Delsarte–Yudin bounds for 87 particles on the sphere S² with the Riesz repulsion 1/r²

N = 87 classical particles lie on the unit sphere in ℝ³, and r is the chord between two. The energy E sums 1/r² over all 3741 pairs, and E₀ is its minimum.

Bounds are rounded outwards (lower ones down, upper ones up) after allowing for numerical error, which can move even a round value. Gaps come from the printed bounds.

With t = x·y = 1 − r²/2, a pair has f(t) = 1/(2 − 2t). The zonal polynomials of S² are P₁ = t, P₂ = (3t² − 1)/2, P₃ = (5t³ − 3t)/2, P₄ = (35t⁴ − 30t² + 3)/8, P₅ = (63t⁵ − 70t³ + 15t)/8, P₆ = (231t⁶ − 315t⁴ + 105t² − 5)/16, … By the addition theorem, each structure factor S_k = 1 + (2/87) Σ_pairs P_k(t) is a sum of squares. For h = Σ c_k P_k,
E = 3784.5 c₀ − 43.5 h(1) + Σ_pairs (f − h) + 43.5 Σ_(k≥1) c_k S_k,
so E₀ ≥ 3784.5 c₀ − 43.5 h(1) if h ≤ f and c₁, c₂, … ≥ 0.

Where should h touch f? The uniform moments are ⟨t^j⟩ = 0, 1/3, 0, 1/5, 0, 1/7, 0, 1/9, 0, … If S₁ to S_m vanished, a particle's 86 partners would have Σ t^j = 87⟨t^j⟩ − 1 = −1, 28, −1, 82/5, −1, 80/7, −1, 26/3, −1, … up to j = m. Rule m, the Gauss or Radau quadrature for these sums, puts w partners at each root t of a polynomial. As f's derivatives are nonnegative, its Hermite interpolant there is an h ≤ f. Each has c_k ≥ 0, and proves E₀ ≥ 43.5 Σ w f. The last column is the rule's own 1 + Σ w P_(m+1)(t), which no real configuration can make negative. The table skips some m, and its entries are calculated from the unrounded t and w.
m | polynomial | t (w) | f(t) | lower bound | S_(m+1)
1 | 86t + 1 | −0.012 (86) | 0.4943 | 1848 | −42
2 | (t + 1)(85t − 27) | −1 (21.49), 0.318 (64.51) | 0.2500, 0.7328 | 2289 | −46
3 | 83t² + 2t − 27 | −0.583 (42.97), 0.558 (43.03) | 0.3160, 1.132 | 2710 | −32
4 | (t + 1)(135t² − 50t − 27) | −1 (9.54), −0.299 (44.03), 0.669 (32.43) | 0.2500, 0.3850, 1.512 | 2973 | −34
5 | 130t³ + 5t² − 76t − 1 | −0.778 (23.85), −0.013 (38.17), 0.752 (23.99) | 0.2813, 0.4935, 2.018 | 3217 | −26
7 | 2485t⁴ + 140t³ − 2070t² − 60t + 201 | −0.863 (14.91), −0.350 (27.95), 0.320 (27.98), 0.836 (15.16) | 0.2684, 0.3704, 0.7358, 3.051 | 3532 | −22
11 | 3927t⁶ + 462t⁵ − 5145t⁴ − 420t³ + 1645t² + 70t − 75 | −0.934 (7.29), −0.669 (15.35), −0.255 (19.92), 0.212 (19.95), 0.627 (15.5), 0.901 (8) | 0.2585, 0.2996, 0.3984, 0.6346, 1.342, 5.033 | 3832.7 | −16
15 | degree 8 | −0.963 (4.12), −0.810 (9.07), …, 0.451 (13.51), 0.727 (10.31), 0.916 (6.04) | 0.2547, 0.2763, …, 0.9101, 1.831, 5.985 | 3900.8 | −4.8
16 | degree 9 | −1 (0.92), −0.923 (5.55), …, 0.464 (12.95), 0.731 (10.05), 0.917 (5.99) | 0.2500, 0.2600, …, 0.9323, 1.856, 6.013 | 3902.11 | 3.8
At m = 17, the rule has a root outside (−1, 1). Rule 16 has S₁₈ = 19, S₁₉ = −4.6, S₂₀ = −5.2, S₂₁ = 0.95, S₂₂ = −0.52.

For an explicit h of degree 5, round the nodes to −0.8, −0.8, 0, 0, 0.8, 0.8 (doubled where h is tangent). Calculated unrounded and shown to 4 decimals, f's divided differences are
order 0: 0.2778, 0.2778, 0.5, 0.5, 2.5, 2.5
order 1: 0.1543, 0.2778, 0.5, 2.5, 12.5
order 2: 0.1543, 0.2778, 2.5, 12.5
order 3: 0.1543, 1.3889, 12.5
order 4: 0.7716, 6.9444
order 5: 3.858
h = 0.2778 + 0.1543(t + 0.8) + 0.1543(t + 0.8)² + 0.1543(t + 0.8)²t + 0.7716(t + 0.8)²t² + 3.858(t + 0.8)²t²(t − 0.8)
= 0.5 + 0.5t − 1.0802t² − 1.0802t³ + 3.858t⁴ + 3.858t⁵
= 0.9115 + 1.5053 P₁ + 1.4844 P₂ + 1.2826 P₃ + 0.8818 P₄ + 0.4899 P₅.
Here f − h = (t + 0.8)²t²(t − 0.8)² f⁽⁶⁾(ξ)/720 ≥ 0, h(1) = 6.556 and E₀ ≥ 3164.

Rule 16 violates S₁₉ ≥ 0. Linear programs go further, with h ≤ f proved in interval arithmetic.
degree | k > 16 held at S_k ≈ 0 | nearest shells t (w) with w ≥ 0.01, uncertified | lower bound | next S_k ≤ −0.002 (k ≤ 42) | seconds
19 | 19 | 0.465 (12.91), 0.731 (10.04), 0.917 (5.98) | 3902.17 | S₂₀ = −9.8 | 0.07
20 | 19, 20 | 0.468 (12.69), 0.732 (9.98), 0.917 (5.97) | 3902.35 | S₂₁ = −9.4 | 0.08
21 | 19, 20, 21 | 0.475 (12.2), 0.733 (9.88), 0.917 (5.96) | 3902.58 | S₂₂ = −10 | 0.07
22 | 19, 20, 21, 22 | 0.489 (10.82), 0.734 (9.72), 0.917 (5.95) | 3902.88 | S₂₃ = −10 | 0.07
42 | 19, 20, 21, 22, 23, 24, 25, 26, 27, 28, 29, 33, 34, 38, 39, 40, 41, 42 | 0.686 (5.47), 0.761 (5.38), 0.918 (5.83) | 3904.36 | – | 0.2

The best of 1000 numerical descents has, numerically, the point group C2, 44 kinds of site and the Delaunay coordinations 5 (×12), 6 (×75), with t from −0.995 to 0.930. Its verified energy gives 3904.36 ≤ E₀ ≤ 3911.04. Relative to the upper bound, the gap is 53% at degree 1, 41% at 2, 31% at 3, 24% at 4, 18% at 5, 9.7% at 7, 2.0% at 11, 0.26% at 15, 0.23% at 16, 0.23% at 19, 0.22% at 20, 0.22% at 21, 0.21% at 22 and 0.17% at 42.

Of the remaining gap of 6.68, Σ (f − h) supplies 42.5% (all shares are uncertified, and from unrounded values). Here the trial's pairs are assigned to the relaxed optimum's nearest shell in t, for the first 7 of 18:
r | partners, relaxed | partners, trial | share of gap
0.406 | 5.83 | 5.86 | 39.7%
0.691 | 5.38 | 5.54 | 2.2%
0.793 | 5.47 | 5.54 | 0.2%
1.026 | 9.18 | 8.11 | 0.1%
1.121 | 3.09 | 3.66 | under 0.1%
1.172 | 2.28 | 3.29 | under 0.1%
1.316 | 8.83 | 6.67 | under 0.1%
The S_k supply 57.5%, with 23.2% from those that the next table leaves out. Forbidding P_k at degree 42 adds the last column to the relative gap. A 0 means zero within the solvers' tolerance.
k | c_k | relaxed S_k | trial S_k | share of gap | loss
1 | 2.37 | 0 | 1.7×10⁻⁷ | under 0.1% | 70%
2 | 2.74 | 0 | 3.6×10⁻⁵ | 0.1% | 48%
13 | 0.182 | 0 | 0.079 | 9.4% | 0.88%
14 | 0.0930 | 0 | 0.038 | 2.3% | 0.43%
15 | 0.0389 | 0 | 0.11 | 2.7% | 0.15%
16 | 0.00974 | 0 | 1.9 | 12.3% | 0.00029%
17 | 0 | 11 | 8.6 | 0% | 0
18 | 0 | 3.9 | 2.1 | 0% | 0
19 | 0.00610 | 0 | 0.89 | 3.5% | 0.025%
20 | 0.0119 | 0 | 0.52 | 4.0% | 0.030%

No slack term can exceed the gap, so a ground state has every r ≥ 0.21 (by interval bounds on the last f − h; the trial's least is 0.373) and S₁ ≤ 6.68/(43.5c₁) ≤ 0.065, or |Σx| ≤ 2.4.